Temple's inequality for a sech-type well in two-dimensional hyperbolic space

(a) A particle in two-dimensional hyperbolic space of curvature −1 has H = −∇² + V with V = −12 sech⁴r (ħ²/2m = 1), where r is the distance from a fixed point. E₀ is its lowest energy. Enclose E₀ from the mean and variance of H in simple states, with a proved bound on the next level.
(b) As in (a), with V = −20 sech⁴r.
(c) As in (a), with V = −36 sech⁴r.

Bounds are rounded outwards (lower ones down, upper ones up), and energy variances are rounded up. Gaps and percentages come from the rounded numbers as printed.

(a) The ground state has no node, so work among radial states. Here ∇²ψ = ψ″ + ψ′ coth r, with weight sinh r. Put y = sech²r ∈ (0, 1], so that y′ = −2y tanh r, tanh²r = 1 − y and V = −12y².

Let E₁ be the bottom of the rest of the spectrum in this sector. The Pöschl–Teller potential V₀ = −12y has levels eₙ = 1/4 − (5/2 − 2n)² for n < 5/4, and a continuum from 1/4. Since
  V − V₀ = 12y − 12y² = 12y(1 − y) ≥ 0
min–max gives E₁ ≥ 0.

If E₁ ≥ ρ, then (H − E₀)(H − ρ) ≥ 0, so a state of mean energy η < ρ and variance σ² gives Temple's bounds η − σ²/(ρ − η) ≤ E₀ ≤ η. Take ρ = 0.

For ψ = φ = (sech r)^(7/2), (H + 35/4)ψ = (63y/4 − 12y²)φ. Averaging over the normalized φ², ⟨yⁿ⁺¹⟩/⟨yⁿ⟩ = (n + 3)/(n + 4), so ⟨y⟩ = 3/4, ⟨y²⟩ = 3/5, ⟨y³⟩ = 1/2 and ⟨y⁴⟩ = 3/7. Then
  (ψ, (H + 35/4)ψ) = ⟨63y/4 − 12y²⟩ = 189/16 − 36/5 = 369/80
  ‖(H + 35/4)ψ‖² = ⟨3969y²/16 − 378y³ + 144y⁴⟩ = 11907/80 − 189 + 432/7 = 12069/560
so η = −35/4 + 369/80 = −331/80 and σ² = 12069/560 − (369/80)² < 0.277. Thus E₀ ≥ −331/80 − 0.277/(331/80) > −4.2045.

For ψ = (1 + 2y)φ with φ = (sech r)^(5/2), (H + 4)ψ = (1/4 − 59y/4 + 75y²/2 − 24y³)φ. Averaging over the normalized φ², ⟨yⁿ⁺¹⟩/⟨yⁿ⟩ = (n + 2)/(n + 3), so ⟨y⟩ = 2/3, ⟨y²⟩ = 1/2, ⟨y³⟩ = 2/5, ⟨y⁴⟩ = 1/3, ⟨y⁵⟩ = 2/7 and ⟨y⁶⟩ = 1/4. Then
  ‖ψ‖² = ⟨1 + 4y + 4y²⟩ = 1 + 8/3 + 2 = 17/3
  (ψ, (H + 4)ψ) = ⟨1/4 − 57y/4 + 8y² + 51y³ − 48y⁴⟩ = 1/4 − 19/2 + 4 + 102/5 − 16 = −17/20
  ‖(H + 4)ψ‖² = ⟨1/16 − 59y/8 + 3781y²/16 − 4473y³/4 + 8457y⁴/4 − 1800y⁵ + 576y⁶⟩ = 1/16 − 59/12 + 3781/32 − 4473/10 + 2819/4 − 3600/7 + 144 = 1567/3360
so η = −4 + (−17/20)/(17/3) = −83/20 and σ² = (1567/3360)/(17/3) − (3/20)² < 0.0599. Thus E₀ ≥ −83/20 − 0.0599/(83/20) > −4.1645.

So −4.1645 ≤ E₀ ≤ −4.1500, a gap of 0.33% of the binding energy (4.41 below the continuum at 1/4). Numerically (uncertified) E₀ ≈ −4.15566. On the same scale the lower bounds −4.2045 and −4.1645 miss it by 1.1% and 0.20%, and the upper bounds −4.1375 and −4.1500 by 0.41% and 0.13%. By Eckart's inequality the last state has a squared overlap of at least (ρ − η)/(ρ − E₀) ≥ (83/20)/(4.1645) ≥ 0.9965 with the true one.

(b) Put y = sech²r ∈ (0, 1], so that y′ = −2y tanh r, tanh²r = 1 − y and V = −20y².

The Pöschl–Teller potential V₀ = −20y has levels eₙ = 1/4 − (7/2 − 2n)² for n < 7/4, and a continuum from 1/4. Since
  V − V₀ = 20y − 20y² = 20y(1 − y) ≥ 0
min–max gives E₁ ≥ −2.

Take ρ = −2.

For ψ = φ = sech⁵r, (H + 20)ψ = (30y − 20y²)φ. Averaging over the normalized φ², ⟨yⁿ⁺¹⟩/⟨yⁿ⟩ = (2n + 9)/(2n + 11), so ⟨y⟩ = 9/11, ⟨y²⟩ = 9/13, ⟨y³⟩ = 3/5 and ⟨y⁴⟩ = 9/17. Then
  (ψ, (H + 20)ψ) = ⟨30y − 20y²⟩ = 270/11 − 180/13 = 1530/143
  ‖(H + 20)ψ‖² = ⟨900y² − 1200y³ + 400y⁴⟩ = 8100/13 − 720 + 3600/17 = 25380/221
so η = −20 + 1530/143 = −1330/143 and σ² = 25380/221 − (1530/143)² < 0.367. Thus E₀ ≥ −1330/143 − 0.367/(−2 + 1330/143) > −9.3510.

For ψ = (1 + 5y/3)φ with φ = sech⁴r, (H + 9)ψ = (−3 − 15y + 50y² − 100y³/3)φ. Averaging over the normalized φ², ⟨yⁿ⁺¹⟩/⟨yⁿ⟩ = (2n + 7)/(2n + 9), so ⟨y⟩ = 7/9, ⟨y²⟩ = 7/11, ⟨y³⟩ = 7/13, ⟨y⁴⟩ = 7/15, ⟨y⁵⟩ = 7/17 and ⟨y⁶⟩ = 7/19. Then
  ‖ψ‖² = ⟨1 + 10y/3 + 25y²/9⟩ = 1 + 70/27 + 175/99 = 1592/297
  (ψ, (H + 9)ψ) = ⟨−3 − 20y + 25y² + 50y³ − 500y⁴/9⟩ = −3 − 140/9 + 175/11 + 350/13 − 700/27 = −6368/3861
  ‖(H + 9)ψ‖² = ⟨9 + 90y − 75y² − 1300y³ + 3500y⁴ − 10000y⁵/3 + 10000y⁶/9⟩ = 9 + 70 − 525/11 − 700 + 4900/3 − 70000/51 + 70000/171 = 45208/31977
so η = −9 + (−6368/3861)/(1592/297) = −121/13 and σ² = (45208/31977)/(1592/297) − (4/13)² < 0.17. Thus E₀ ≥ −121/13 − 0.17/(−2 + 121/13) > −9.3310.

So −9.3310 ≤ E₀ ≤ −9.3076, a gap of 0.24% of the binding energy (9.57 below the continuum at 1/4). Numerically (uncertified) E₀ ≈ −9.31950. On the same scale the lower bounds −9.3510 and −9.3310 miss it by 0.33% and 0.12%, and the upper bounds −9.3006 and −9.3076 by 0.20% and 0.12%. By Eckart's inequality the last state has a squared overlap of at least (ρ − η)/(ρ − E₀) ≥ (95/13)/(−2 + 9.331) ≥ 0.9968 with the true one.

(c) Put y = sech²r ∈ (0, 1], so that y′ = −2y tanh r, tanh²r = 1 − y and V = −36y².

The Pöschl–Teller potential V₀ = −143y/4 has levels eₙ = 1/4 − (5 − 2n)² for n < 5/2, and a continuum from 1/4. Since
  V − V₀ + 1/4 = 1/4 + 143y/4 − 36y² = (1 − y)(1/4 + 36y) ≥ 0
min–max gives E₁ ≥ −35/4 − 1/4 = −9.

Take ρ = −9.

For ψ = φ = sech⁷r, (H + 42)ψ = (56y − 36y²)φ. Averaging over the normalized φ², ⟨yⁿ⁺¹⟩/⟨yⁿ⟩ = (2n + 13)/(2n + 15), so ⟨y⟩ = 13/15, ⟨y²⟩ = 13/17, ⟨y³⟩ = 13/19 and ⟨y⁴⟩ = 13/21. Then
  (ψ, (H + 42)ψ) = ⟨56y − 36y²⟩ = 728/15 − 468/17 = 5356/255
  ‖(H + 42)ψ‖² = ⟨3136y² − 4032y³ + 1296y⁴⟩ = 40768/17 − 52416/19 + 5616/7 = 998608/2261
so η = −42 + 5356/255 = −5354/255 and σ² = 998608/2261 − (5356/255)² < 0.502. Thus E₀ ≥ −5354/255 − 0.502/(−9 + 5354/255) > −21.038.

So −21.038 ≤ E₀ ≤ −20.996, a gap of 0.28% of the zero-point energy (15.0). Numerically (uncertified) E₀ ≈ −21.0087. On the same scale the lower bound misses it by 0.20%, and the upper by 0.085%. With the numerical E₁ ≈ −2.155 for ρ, this state would give about −21.0227 (uncertified).